Certified bond orders and spin densities of a C₁₂H₁₂ non-Kekulé diradical with one square in the Hubbard model

The molecule is C₁₂H₁₂, with the SMILES [CH2]C(=C)C(=C)C1=C(C([CH2])=C)C=C1. Its 12 carbons, numbered in that order, have one π orbital each, and the 12 bonds are 1–2–3, 4–5, 6–7–8–9, 11–12, 2–4, 4–6, 6–12, 7–11 and 8–10. The Hamiltonian is H = −t Σ hᵢⱼ + U Σ nᵢ↑nᵢ↓, where hᵢⱼ = Σσ (c†ᵢσ cⱼσ + h.c.) hops along a bond. Here t = 1 and U = 4, so energies are in units of t.

Consider the lowest state of this finite lattice model with 12 π electrons and total spin S = Sᶻ = 1, or the equal mixture if there are several. We bound its expectation values of 12 local operators X, such as h₄₅, Sᶻ₉, n₉↑n₉↓ and S₄·S₅. A bond's order is ⟨hᵢⱼ⟩/2.

Bounds are rounded outwards (lower ones down, upper ones up, after a tiny safety margin that can shift even round values). Ratios and percentages come from the printed numbers.

The Hückel levels are ±2.403, ±1.865, ±1.414, ±0.864 and 0 (four times), so 12 free electrons leave an open shell, with four in the four orbitals at 0. A Lanczos vector of spin 1 over 627,264 determinants shows that the lowest triplet has ⟨H⟩ ≤ −6.2999, against −5.3956 for the best determinant found, a correlation energy of 0.9043. So that triplet's ⟨X⟩ lies between the least and greatest values over all moments that obey its ceiling on ⟨H⟩, make ⟨A†B⟩ a positive semidefinite matrix, and have ⟨A†Z⟩ = 0 for Z = Σnᵢ − 12 and the total Sᶻ − 1 and S⁺. They are also invariant under particle–hole conjugation and the four permutations of the atoms that preserve H. A and B run over 1, cᵢσ, nᵢ, nᵢ↑nᵢ↓, cᵢ↑cᵢ↓ and the spins Sᵢ and the families below, together with adjoints, spin-rotated images and i ↔ j.

level | added | moments | ⟨H⟩ ≥ | room under the ceiling | room/correlation energy | seconds for all X
1 | nᵢ↓cᵢ↑ on the 12 atoms | 533 | −7.3526 | 1.0527 | 116% | 4.6
2 | Sᶻᵢcⱼ↑ + S⁻ᵢcⱼ↓ on the 12 bonds | 1062 | −6.6887 | 0.3888 | 43% | 18
3 | c†ⱼ↓cᵢ↑cᵢ↓ on the 12 bonds | 1847 | −6.6768 | 0.3769 | 42% | 79
4 | stationarity conditions, ⟨[H, A†B]⟩ = 0, true of any eigenstate, for A and B of the form cᵢ↑ or nᵢ↓cᵢ↑ | 1964 | −6.6694 | 0.3695 | 41% | 130

Each end of each interval on ⟨X⟩ has its own verified certificate.

X | level 1 | level 2 | level 3 | level 4 | symmetry-averaged trial state
h₁₂ | [0.02, 1.42] | [0.46, 1.33] | [0.470, 1.325] | [0.600, 1.145] | 0.998
h₂₄ | [−0.51, 1.75] | [−0.05, 1.41] | [−0.035, 1.399] | [0.107, 1.200] | 0.613
h₄₅ | [−0.44, 1.96] | [0.17, 1.77] | [0.182, 1.758] | [0.277, 1.434] | 1.172
h₄₆ | [−0.48, 1.84] | [0.02, 1.57] | [0.037, 1.551] | [0.116, 1.395] | 0.751
h₆₇ | [−0.64, 1.79] | [−0.18, 1.52] | [−0.162, 1.506] | [−0.019, 1.347] | 0.717
h₄₅ − h₂₄ | [−1.69, 2.05] | [−0.91, 1.53] | [−0.888, 1.509] | [−0.665, 1.206] | 0.559
Sᶻ₈ | [−0.31, 0.47] | [−0.30, 0.35] | [−0.291, 0.335] | [−0.272, 0.270] | −0.121
Sᶻ₉ | [−0.31, 0.51] | [−0.30, 0.48] | [−0.292, 0.478] | [−0.287, 0.451] | 0.313
n₈↑n₈↓ | [0.00, 0.39] | [0.036, 0.236] | [0.036, 0.233] | [0.071, 0.194] | 0.120
n₉↑n₉↓ | [−0.01, 0.21] | [0.008, 0.133] | [0.008, 0.131] | [0.025, 0.104] | 0.055
S₂·S₄ | [−0.72, 0.72] | [−0.53, 0.18] | [−0.520, 0.176] | [−0.480, 0.160] | −0.117
S₄·S₅ | [−0.75, 0.75] | [−0.68, 0.12] | [−0.671, 0.101] | [−0.599, 0.079] | −0.450

No level proves that bond 4–5 has a higher order than 2–4 or that the spin density on atom 8 is negative, as in the trial state. Subtracting level 4's intervals of h₄₅ and h₂₄ would give [−0.923, 1.327], 1.20 times as wide as bounding the difference itself. Stationarity narrows the intervals by 4% for Sᶻ₉ up to 38% for n₈↑n₈↓.

A worse trial state raises the ceiling. At level 3 the interval for h₂₄ then grows like this:

ceiling raised by | room | interval | width/√room
0 | 0.3769 | [−0.035, 1.399] | 2.3
0.4 | 0.7769 | [−0.344, 1.648] | 2.3
1 | 1.3769 | [−0.689, 1.856] | 2.2
6 | 6.3769 | [−1.991, 2.001] | 1.6

From the first row to the third, the width goes as the room to the power 0.44, near the ½ expected if the least energy at fixed ⟨X⟩ is quadratic in ⟨X⟩.